The anatomy of a DQG certificate for cyanoallene (C₄H₃N) with C1–C2 at 1.5 Å, (12e, 11o)

The model geometry is Cs, with these bond lengths in Å: C1–C2 1.29; C2–C3 1.30; C3–C4 1.41; C4–N 1.15; C1–H1, C1–H2 1.08; C3–H3 1.08. Angles: C1–C2–C3 180°, C3–C4–N 180°, C4–C3–C2 122°, H3–C3–C2 123°, H1–C1–C2 122°. Dihedrals: C4–C3–C1–H1 90°, H3–C3–C1–H1 −90°. From there C1–C2 is set to 1.5 Å, the pieces moving rigidly. H is the Coulomb Hamiltonian of 12 electrons in the 11 natural orbitals of a ¹A′ CASSCF/6-31G solution, with 11 inner orbitals (10 a′, 1 a″) kept full. This finite model is defined by its integrals in double precision, and its lower bounds say nothing about the continuum.

Orbitals (Cs labels; main atomic weights):
1 (a′): on N; N 2s 50%, N 2p 37%
2 (a′): σ(C1–C2); C1 2p 38%, C2 2p 28%, C2 2s 25%
3 (a″): π(C3–C4, C4–N); C4 2p 42%, N 2p 32%
4 (a′): π(C4–N); N 2p 52%, C4 2p 46%
5 (a″): π(C2–C3); C2 2p 37%, C3 2p 35%
6 (a′): π(C1–C2); C1 2p 52%, C2 2p 46%
7 (a′): π*(C1–C2); C2 2p 49%, C1 2p 48%
8 (a″): π*(C2–C3, C4–N); C2 2p 43%, C3 2p 23%, N 2p 21%
9 (a′): π*(C4–N); C4 2p 51%, N 2p 47%
10 (a″): π*(C–C, C–N); C4 2p 39%, N 2p 26%, C3 2p 23%
11 (a′): σ*(C1–C2); C1 2p 31%, C2 2s 30%, C1 2s 20%

The determinant Φ with occupations |22222200000⟩ lies at −207.4591 hartree. E is H's lowest singlet eigenvalue, in millihartree (mEh) from there, and −E will be called the correlation energy. Which spin and symmetry blocks of the D, Q and G conditions carry the lower bound, and which squares hold its slack?

Energy bounds are rounded outwards (lower ones down, upper ones up). The gaps and percentages that follow come from the printed numbers, except the channels' shares in Φ and Ψ, which are rounded to add up to 100%.

⟨H⟩ is linear in the one- and two-electron density matrices (the moments), so its minimum under conditions that every state obeys is a lower bound, here certified in interval arithmetic. The minimizing moments are called the optimum. With annihilators a, occupations n = a†a and their total N, ⟨B†B⟩ ≥ 0 for any linear combination B of monomials aa (D), a†a† (Q) or a†a (G). The moments are spin-invariant, and obey the sum rules ⟨X(N − 12)⟩ = ⟨XS_z⟩ = 0 for X = 1 or a†a. So the 12 electrons form 21 singlet and 45 triplet pairs, and the 10 holes 15 and 30. The singlet operators are P(p,q) = (a_p↑a_q↓ + a_q↑a_p↓)/√2, P(p,p) = a_p↑a_p↓ and C(p,q) = (a†_p↑a_q↑ + a†_p↓a_q↓)/√2, and the triplets are represented by R(p,q) = a_p↑a_q↑ and M(p,q) = a†_p↑a_q↓. Each condition thus splits into a singlet and a triplet channel, which are matrices with a row for each operator.

Full CI (30,632 ¹A′ functions) gives a state Ψ with the leading weights |22222200000⟩ 0.822, |22222020000⟩ 0.047, |22220202000⟩ 0.021, |22202200200⟩ 0.016, |22121201010⟩ 0.014, |21222110001⟩ 0.013 and occupations 1.993, 1.968, 1.943, 1.935, 1.905, 1.872, 0.128, 0.100, 0.069, 0.056, 0.032. Ψ proves E ≤ −201.52 and is numerically exact, so a lower bound's gap to that is its own slack. DQG gives E ≥ −219.69 in 3.1 s, a gap of 18.17 mEh, or 9.0% of the correlation energy.

The multipliers found write H − L = Σ w B†B, with L the bound and w ≥ 0 in mEh, up to the sum rules and the spin average. So in Φ the squares add up to −L = 219.69 mEh. These are the largest, with the leading terms of each normalized B (all such details are uncertified).
block | terms of B that annihilate Φ | its other terms | w | ⟨B†B⟩ in Φ | product
G singlet A′ | 0.74 C(2,11) + 0.40 C(6,7) + 0.21 C(4,9) + … | 0.19 C(7,6) + 0.14 C(5,5) − 0.11 C(2,2) + 0.11 C(11,2) − 0.09 C(6,6) + … | 1042 | 0.059 | 61.5
G singlet A′ | 0.57 C(4,9) − 0.37 C(3,8) − 0.37 C(3,10) + … | 0.17 C(9,4) + 0.14 C(3,3) − 0.12 C(2,2) − 0.12 C(8,3) − 0.11 C(10,5) + … | 860 | 0.070 | 60.2
G singlet A′ | 0.37 C(11,11) − 0.28 C(8,10) + 0.28 C(7,7) + … | 0.37 C(2,2) + 0.27 C(6,6) − 0.27 C(4,4) − 0.26 C(1,1) − 0.16 C(3,3) + … | 2031 | 0.0080 | 16.2
G triplet A′ | 0.52 M(2,11) − 0.35 M(5,8) + 0.34 M(2,2) + … | 0.12 M(8,5) − 0.09 M(7,6) − 0.07 M(11,2) − 0.05 M(10,5) + 0.04 M(10,3) + … | 348 | 0.033 | 11.5
That is 68% of the sum.

In Ψ they add up to the gap, and the bound would be exact if every B annihilated Ψ. These are the largest there.
block | terms of B that annihilate Φ | its other terms | w | ⟨B†B⟩ in Ψ | product
G singlet A′ | 0.57 C(4,9) − 0.37 C(3,8) − 0.37 C(3,10) + … | 0.17 C(9,4) + 0.14 C(3,3) − 0.12 C(2,2) − 0.12 C(8,3) − 0.11 C(10,5) + … | 860 | 0.0018 | 1.55
G singlet A′ | 0.74 C(2,11) + 0.40 C(6,7) + 0.21 C(4,9) + … | 0.19 C(7,6) + 0.14 C(5,5) − 0.11 C(2,2) + 0.11 C(11,2) − 0.09 C(6,6) + … | 1042 | 0.0011 | 1.15
G singlet A″ | 0.59 C(2,5) + 0.45 C(8,11) − 0.33 C(5,2) + … | −0.02 C(8,2) + … | 141 | 0.0073 | 1.03
G singlet A′ | 0.37 C(11,11) − 0.28 C(8,10) + 0.28 C(7,7) + … | 0.37 C(2,2) + 0.27 C(6,6) − 0.27 C(4,4) − 0.26 C(1,1) − 0.16 C(3,3) + … | 2031 | 0.00048 | 0.975
That is 26% of the sum.

Each channel's share of those two sums, over all its squares before rounding, and the bound without it:
channel | rows | in Φ | in Ψ | E ≥ without it | factor on the gap
D singlet | 66 | 5% | 5% | −224.5 | ×1.26
D triplet | 55 | < 1% | 4% | −220.04 | ×1.02
Q singlet | 66 | 8% | 7% | −235.2 | ×1.85
Q triplet | 55 | < 1% | 7% | −220.64 | ×1.05
G singlet | 121 | 70% | 62% | −3821 | ×199
G triplet | 121 | 17% | 15% | −243.7 | ×2.32

Without the G singlet, the optimum violates G, for example on orbitals 1 [on N] and 7 [π*(C1–C2)]. For B = a†₁↑a₇↑, B†B = (1−n₁↑)n₇↑ = n₇↑ − n₁↑n₇↑ has the rounded mean 0.000 in Ψ, but −0.146 in that optimum.

Without the G triplet, the optimum violates G, for example on orbitals 4 [π(C4–N)] and 9 [π*(C4–N)]. Take B₁ = a†₄↑a₄↓ and B₂ = a†₉↑a₉↓.
rounded mean of | Ψ | optimum
B₁†B₁ = (1−n₄↑)n₄↓ = n₄↓ − n₄↑n₄↓ | 0.012 | 0.004
B₂†B₂ = (1−n₉↑)n₉↓ = n₉↓ − n₉↑n₉↓ | 0.012 | −0.004
B₁†B₂ = a†₄↓a₄↑a†₉↑a₉↓ = a†₄↓a†₉↑a₉↓a₄↑ | −0.010 | −0.013
The last column's −0.004 for B₂ is already impossible, and the cross term makes it worse. For B = B₁ + B₂, ⟨B†B⟩ = 0.004 − 0.004 − 2×0.013 = −0.026, against 0.004 in Ψ.

Without the Q singlet, the optimum violates Q, for example on orbitals 1 [on N], 5 [π(C2–C3)] and 8 [π*(C2–C3, C4–N)]. Take B₁ = a†₈↑a†₈↓, B₂ = a†₅↑a†₅↓ and B₃ = a†₁↑a†₁↓.
rounded mean of | Ψ | optimum
B₁†B₁ = (1−n₈↑)(1−n₈↓) = 1 − n₈↑ − n₈↓ + n₈↑n₈↓ | 0.931 | 0.918
B₂†B₂ = (1−n₅↑)(1−n₅↓) = 1 − n₅↑ − n₅↓ + n₅↑n₅↓ | 0.031 | 0.032
B₃†B₃ = (1−n₁↑)(1−n₁↓) = 1 − n₁↑ − n₁↓ + n₁↑n₁↓ | 0.004 | −0.002
B₁†B₂ = a₈↓a₈↑a†₅↑a†₅↓ = a†₅↑a†₅↓a₈↓a₈↑ | −0.150 | −0.178
B₁†B₃ = a₈↓a₈↑a†₁↑a†₁↓ = a†₁↑a†₁↓a₈↓a₈↑ | −0.018 | −0.042
B₂†B₃ = a₅↓a₅↑a†₁↑a†₁↓ = a†₁↑a†₁↓a₅↓a₅↑ | 0.003 | −0.011
The last column's −0.002 for B₃ is already impossible, and the cross terms make it worse. For B = B₁ + 3B₂ + 3B₃, ⟨B†B⟩ = 0.918 + 9×0.032 − 9×0.002 − 6×0.178 − 6×0.042 − 18×0.011 = −0.330, against 0.292 in Ψ.

Without the D singlet, the optimum violates D, for example on orbitals 6 [π(C1–C2)], 7 [π*(C1–C2)] and 8 [π*(C2–C3, C4–N)]. Take B₁ = a₆↓a₆↑, B₂ = a₇↓a₇↑ and B₃ = a₈↓a₈↑.
rounded mean of | Ψ | optimum
B₁†B₁ = n₆↑n₆↓ | 0.926 | 0.924
B₂†B₂ = n₇↑n₇↓ | 0.054 | 0.058
B₃†B₃ = n₈↑n₈↓ | 0.031 | 0.032
B₁†B₂ = a†₆↑a†₆↓a₇↓a₇↑ | −0.222 | −0.236
B₁†B₃ = a†₆↑a†₆↓a₈↓a₈↑ | −0.004 | −0.015
B₂†B₃ = a†₇↑a†₇↓a₈↓a₈↑ | 0.002 | −0.022
For B = B₁ + 3B₂ + 2B₃, the last column gives ⟨B†B⟩ = 0.924 + 9×0.058 + 4×0.032 − 6×0.236 − 4×0.015 − 12×0.022 = −0.166, against 0.212 in Ψ.

Without the Q triplet, the optimum violates Q, for example on orbitals 2 [σ(C1–C2)], 4 [π(C4–N)], 9 [π*(C4–N)] and 11 [σ*(C1–C2)]. Take B₁ = a†₂↑a†₁₁↑ and B₂ = a†₄↑a†₉↑.
rounded mean of | Ψ | optimum
B₁†B₁ = (1−n₂↑)(1−n₁₁↑) = 1 − n₂↑ − n₁₁↑ + n₂↑n₁₁↑ | 0.0029 | 0.0009
B₂†B₂ = (1−n₄↑)(1−n₉↑) = 1 − n₄↑ − n₉↑ + n₄↑n₉↑ | 0.0015 | 0.0002
B₁†B₂ = a₁₁↑a₂↑a†₄↑a†₉↑ = a†₄↑a†₉↑a₁₁↑a₂↑ | 0.0000 | −0.0017
In the last column the cross term's size exceeds the Cauchy–Schwarz limit √(0.0009×0.0002) = 0.0004. For B = B₁ + B₂, ⟨B†B⟩ = 0.0009 + 0.0002 − 2×0.0017 = −0.0023, against 0.0044 in Ψ.

Dropping a single symmetry block of G gives these lower bounds, and factors on the gap.
symmetry | rows | singlet | triplet
A′ | 65 | −3820 (×199) | −243.2 (×2.29)
A″ | 56 | −228.7 (×1.50) | −219.72 (×1.00)